Does a four-body molecule of mass ratio 3 lie below its two atoms?

In the 3D continuum and in atomic units, two particles of mass 3 and charge 1 and two of mass 1 and charge −1 interact by Coulomb forces alone. No exchange symmetry is imposed. Bound E, the bottom of the spectrum at zero total momentum.

Final and intermediate bounds are rounded outwards (lower ones down, upper ones up), with their coefficients rounded in the safe direction. Gaps come from the printed bounds.

1. Hylleraas and Ore's state. Call the positive particles 3 and 4, a distance R apart. Take ψ = φ + χ, with φ = exp(−(9r₁₃ + r₁₄ + 9r₂₄ + r₂₃)/2) and χ the same with 1 and 2 swapped. ψ is also unchanged by swapping 3 with 4, or (1, 2) with (3, 4). So the two repulsions, the four attractions and the four ⟨p²⟩ are each equal, and χ² counts as φ². At fixed R the integrals over 1 and 2 factor into convolutions, here divided by 4π.
For φ², in units of 1/64000, e^(−9r) with e^(−r) gives f = −(9/R − 180)e^(−R) + (9/R + 20)e^(−9R). A factor 1/r on the first gives g = −(20/R − 800)e^(−R) + (20/R)e^(−9R) and one on the second gives h = (180/R)e^(−R) − (180/R + 800)e^(−9R).
The norm is ∫f²R² = 5367808/729, each repulsion is ∫f²R = 555760/81 + 81·ln(25/9) ≈ 6943.99, and the attractions are ∫fgR² = 2713600/81 and ∫fhR² = 5089280/729. By parts, each p² gives (9∫fgR² + ∫fhR²)/2 ≈ 154246.
For φχ, in units of 1/1500, e^(−5r) with e^(−5r) gives f = (3 + 15R + 25R²)e^(−5R). A factor 1/r on the first gives g = (15 + 75R)e^(−5R).
The norm is ∫f²R² = 0.297, each repulsion is ∫f²R = 3/4, and the attractions are ∫fgR² = 0.945. With θ the angle at 1, ∇₁φ·∇₁χ = (9/2 + (41/2)·cos θ)φχ, and by parts 1 + cos θ averages like 0.4/r₁₃. So each p² gives 8.2∫fgR² − 16∫f²R² = 2.997.
Adding them with the weights 1 and (128/3)², the squared ratio of their units, ⟨pᵢ²⟩ ≤ 20.2055 for all four, and the four attractions less the two repulsions are at least 9.01166. As Σ 1/(2mᵢ) = 4/3, the best dilation gives E ≤ −9.01166²/(4·(4/3)·20.2055) ≤ −0.7536.

2. Equal shares. Drop the repulsions, and let each particle split its kinetic energy equally among its attractive pairs. Each of the 4 pairs is a hydrogen atom, ak² − 1/r ≥ −1/(4a), where k is conjugate to r and a = 1/12 + 1/4 = 1/3. So E ≥ −4/(4·(1/3)) = −3.

3. Tuned shares. Write the momenta as Q/2 + uᵢ for the positive particles and −Q/2 + vⱼ for the negative ones, where Σ uᵢ = Σ vⱼ = 0. Let S = Σ uᵢ² and S′ = Σ vⱼ². The commutators of rᵢⱼ with uᵢ, −vⱼ and Q are 1/2, 1/2 and 1 times the canonical one. The kinetic energy is S/6 + S′/2 + Q²/3. Since (1/2)·0.423 + (1/2)·0.732 + 0.4225 = 1, k = 0.423uᵢ − 0.732vⱼ + 0.4225Q is conjugate to rᵢⱼ, and Σ k² ≤ 0.35786S + 1.0717S′ + 0.71403Q². With a = 0.465, aΣ k² is at most the kinetic energy, term by term, so E ≥ −4/(4·0.465) = −200/93 ≥ −2.1506.

4. Onsager's argument. Split 1/r = w + s with s = δ/(e^(δr) − 1). At wavenumber cδ, w's Fourier transform is proportional to 1/c² − Σ 2n/(n² + c²)², which is positive (Mathieu). So Σ qᵢqⱼw ≥ 0 with i = j included, and w(0) = δ/2. The w terms of all pairs are at least −(2 + 2)δ/4. Of the s terms keep only the attractions, with the last step's a and Hulthén's ak² − s ≥ −(1 − aδ)²/(4a):
E ≥ −4(1 − 0.465δ)²/(4·0.465) − δ ≥ −2.1506 + δ − 0.465δ². At δ = 1.1, E ≥ −1.6133.

Result: −1.6133 ≤ E ≤ −0.7536. Relative to the binding of two separate atoms, 3/4, the gaps are 300% (equal shares), 186% (tuned shares) and 115% (Onsager). Two separate atoms of reduced mass 3/4 have the energy −3/4. The trial state is at least 0.48% lower, so the system can't split that way (an ion and a free particle aren't examined). Both energies scale with the reduced mass, so that holds at every mass ratio.